Building Bazley's bound for ¹Σ⁺, ³Σ⁺ and ³Π in BLiH⁷⁺ (line with spacings R and 2R, R = 0.8 bohr)

Two electrons move in the continuum around fixed nuclei: H, Li and B lie on a line in that order, with spacings R and 2R, where R = 0.8. In atomic units Ĥ = h₁ + h₂ + 1/r₁₂, with h = −∇²/2 − 1/r_H − 3/r_Li − 5/r_B. Energies omit the nuclear repulsion, 3/0.8 + 15/1.6 + 5/2.4 ≈ 15.208. The point group is C∞v, of whose rotations about the z axis only multiples of 45° are used to sort the states. In each of the sectors ¹Σ⁺ (totally symmetric), ³Σ⁺ and ³Π (transforming like x), the levels are E₀ ≤ E₁ ≤ …, with each multiplet counted once. Which configurations carry the lower bound on E₀?

Bounds are rounded outwards (lower ones down, upper ones up). Gaps and percentages come from the printed numbers.

The states of h below −3.14 are counted by the eigenvalues above 1 of its Birman–Schwinger kernel. Expanding that in 1518 Sturmians, with a bound on the rest, shows that eigenvalue number 13 is at most 0.968, so there are only 12: 6×σ + 2×π + δ. Gaussian orbitals |i⟩ approximate those, and 5×σ + 2×π more, marked °, allow for correlation. Bounds on their residuals prove h ≥ Σ eᵢ|i⟩⟨i| − 3.14(1 − P), where P projects on all 21. These are the main ones used below, with their radius about the centre of charge, their mean inverse distance from each kind of centre (which shows where they sit) and their e:

orbital | √⟨r²⟩ | ⟨1/r_H⟩ | ⟨1/r_Li⟩ | ⟨1/r_B⟩ | e
1σ | 0.863 | 0.42 | 0.63 | 4.99 | −14.801
2σ | 0.945 | 1.20 | 3.00 | 0.67 | −8.881
3σ | 0.999 | 0.81 | 1.13 | 1.25 | −5.799
1π | 1.18 | 0.47 | 0.70 | 1.20 | −5.402
4σ | 1.6 | 0.36 | 0.49 | 1.30 | −4.839
5σ | 1.8 | 1.29 | 1.18 | 0.54 | −4.229
2π | 1.5 | 0.74 | 0.96 | 0.75 | −4.206
6σ | 1.8 | 0.83 | 0.73 | 0.73 | −3.290
7σ° | 1.3 | 0.86 | 1.75 | 0.91 | −2.705
3π° | 1.3 | 0.64 | 1.14 | 1.27 | −2.587
8σ° | 1.5 | 0.48 | 0.73 | 2.56 | −1.780
4π° | 1.4 | 0.62 | 1.05 | 1.58 | −1.691
10σ° | 1.4 | 0.90 | 2.24 | 2.31 | −0.475
11σ° | 1.1 | 1.27 | 1.09 | 2.60 | 0.395

Without repulsion a configuration has its bare energy, the sum of its e. A state with an electron outside P is only known to lie above −14.801 − 3.14 = −17.941, a ceiling on every bound from these orbitals. Bazley's projection restores part of the repulsion: by Cauchy–Schwarz, 1/r₁₂ is at least the operator that is (Q r₁₂ Q)⁻¹ on a set Q of configurations and 0 elsewhere, so that replacement lowers every level. A bound is set either by an eigenvalue of the matrix inside Q or by something left outside. Q starts from the lowest configuration. Each later step adds the lowest one outside if that holds the bound down, and otherwise the one that gains most at that step. The first few give a certificate: with their bare energies D on a diagonal and a rounded matrix M ≥ Q r₁₂ Q, completing squares in D + M⁻¹ − x leaves as many negative ones as there are eigenvalues below x. That is done with the exact M⁻¹ and shown rounded, without terms under 0.0005, and rounding M and x can leave it a little below the table's row for the same configurations. The conclusions use each table's last row, and not these short certificates.

¹Σ⁺ has 11·12/2 (σ⊗σ) + 4·5/2 (π⊗π) + 1·2/2 (δ⊗δ) = 77 configurations. From above, 128 correlated Gaussians give −26.6357, which leaves 2.9663 to recover from bare (1σ)².

added to Q | its bare energy | bound set by | E₀ ≥ | recovered
(1σ)² | −14.801 − 14.801 = −29.602 | Q's matrix | −27.322 | 76.9%
1σ 4σ | −14.801 − 4.839 = −19.640 | Q's matrix | −27.278 | 78.3%
1σ 8σ° | −14.801 − 1.780 = −16.581 | Q's matrix | −27.233 | 79.9%
1σ 10σ° | −14.801 − 0.475 = −15.276 | Q's matrix | −27.180 | 81.7%
1σ 3σ | −14.801 − 5.799 = −20.600 | Q's matrix | −27.155 | 82.5%
1σ 11σ° | −14.801 + 0.395 = −14.406 | Q's matrix | −27.131 | 83.3%
1σ 6σ | −14.801 − 3.290 = −18.091 | Q's matrix | −27.091 | 84.7%
all 77 |  | Q's matrix | −26.942 | 89.7%

For the first three, with x = −27.242:

rows of M | rows of M⁻¹, to four decimals | diagonal of D + M⁻¹ − x
0.440  −0.101  −0.063 | 2.3754  0.2906  0.2510 | 0.0154
−0.101  1.115  −0.335 | 0.2906  1.0346  0.3708 | 8.6366
−0.063  −0.335  0.984 | 0.2510  0.3708  1.1586 | 11.8196

The quadratic form is about 11.820(v₃ + 0.021v₁ + 0.031v₂)² + 8.625(v₂ + 0.033v₁)² + 0.0008v₁². Outside Q nothing is below 1σ 2σ at −23.682, so E₀ ≥ −27.242, against the table's −27.233.

³Σ⁺ has 11·10/2 (σ⊗σ) + 4·3/2 (π⊗π) = 61 configurations. From above, 256 correlated Gaussians give −23.0319, which leaves 0.6501 to recover from bare 1σ 2σ.

added to Q | its bare energy | bound set by | E₀ ≥ | recovered
1σ 2σ | −14.801 − 8.881 = −23.682 | Q's matrix | −23.071 | 94.0%
1σ 3σ | −14.801 − 5.799 = −20.600 | Q's matrix | −23.056 | 96.3%
2σ 3σ | −8.881 − 5.799 = −14.680 | Q's matrix | −23.054 | 96.6%
1σ 5σ | −14.801 − 4.229 = −19.030 | Q's matrix | −23.051 | 97.1%
1σ 7σ° | −14.801 − 2.705 = −17.506 | Q's matrix | −23.048 | 97.5%
2σ 4σ | −8.881 − 4.839 = −13.720 | Q's matrix | −23.046 | 97.8%
2σ 8σ° | −8.881 − 1.780 = −10.661 | Q's matrix | −23.043 | 98.3%
all 61 |  | Q's matrix | −23.038 | 99.1%

For the first three, with x = −23.055:

rows of M | rows of M⁻¹, to four decimals | diagonal of D + M⁻¹ − x
1.637  −0.253  −0.100 | 0.6337  0.1299  0.0450 | 0.0067
−0.253  1.226  0.024 | 0.1299  0.8426  −0.0054 | 3.2976
−0.100  0.024  1.338 | 0.0450  −0.0054  0.7508 | 9.1258

The quadratic form is about 9.126(v₃ + 0.005v₁ − 0.001v₂)² + 3.298(v₂ + 0.039v₁)² + 0.0014v₁². Outside Q nothing is below 1σ 4σ at −19.640, so E₀ ≥ −23.055, against the table's −23.054.

³Π has 11·4 (σ⊗π) + 4·1 (π⊗δ) = 48 configurations. From above, 256 correlated Gaussians give −19.1991, which leaves 1.0039 to recover from bare 1σ 1π.

added to Q | its bare energy | bound set by | E₀ ≥ | recovered
1σ 1π | −14.801 − 5.402 = −20.203 | Q's matrix | −19.305 | 89.5%
1σ 3π° | −14.801 − 2.587 = −17.388 | Q's matrix | −19.282 | 91.7%
1σ 2π | −14.801 − 4.206 = −19.007 | Q's matrix | −19.269 | 93.0%
1σ 4π° | −14.801 − 1.691 = −16.492 | Q's matrix | −19.254 | 94.5%
1π 4σ | −5.402 − 4.839 = −10.241 | Q's matrix | −19.249 | 95.0%
1π 8σ° | −5.402 − 1.780 = −7.182 | Q's matrix | −19.246 | 95.3%
4σ 3π° | −4.839 − 2.587 = −7.426 | Q's matrix | −19.245 | 95.4%
all 48 |  | Q's matrix | −19.228 | 97.1%

For the first three, with x = −19.27:

rows of M | rows of M⁻¹, to four decimals | diagonal of D + M⁻¹ − x
1.114  −0.232  −0.297 | 0.9738  0.1583  0.1620 | 0.0408
−0.232  1.389  0.037 | 0.1583  0.7461  0.0111 | 2.6281
−0.297  0.037  1.749 | 0.1620  0.0111  0.5990 | 0.8620

The quadratic form is about 2.628(v₂ + 0.060v₁ + 0.004v₃)² + 0.862(v₃ + 0.187v₁)² + 0.0011v₁². Outside Q nothing is below the ceiling at −17.941, so E₀ ≥ −19.27, against the table's −19.269.

Taking out of the full Q every configuration with an orbital of one symmetry lowers the bounds by:

orbitals | ¹Σ⁺ | ³Σ⁺ | ³Π
σ | 2.660 (to bare (1σ)²) | 0.644 (to bare 1σ 2σ) | 0.975 (to bare 1σ 1π)
π | 0.051 | under 0.001 | 0.975 (to bare 1σ 1π)
δ | under 0.001 | unused | 0.002

The full bounds took 8.9 s. In the vector that attains each (uncertified), the slack comes from the projected repulsion and from replacing h by e. Those two parts reach from the unrounded bound up to that vector's own true energy, and so need not add up to the gap to the Gaussians' upper bound. That gap is also given relative to the ionization energy (the ion's ground energy, from a separate trial function, less this level's upper bound: −14.799 + 26.635 = 11.836 for ¹Σ⁺, −14.799 + 23.031 = 8.232 for ³Σ⁺, −14.799 + 19.199 = 4.400 for ³Π).

sector | leading weights | true − projected repulsion | ⟨h₁ + h₂⟩ − bare | gap
¹Σ⁺ | (1σ)² 0.993, 1σ 4σ 0.0018, 1σ 3σ 0.0015 | 2.8945 − 2.5820 = 0.3125 | 0.0188 | 0.3063 (2.6%)
³Σ⁺ | 1σ 2σ 0.998, 1σ 3σ 0.0017, 1σ 5σ 0.00010 | 0.6391 − 0.6376 = 0.0015 | 0.0039 | 0.0061 (0.074%)
³Π | 1σ 1π 0.940, 1σ 2π 0.051, 1σ 3π° 0.0058 | 0.9160 − 0.8892 = 0.0268 | 0.0250 | 0.0289 (0.66%)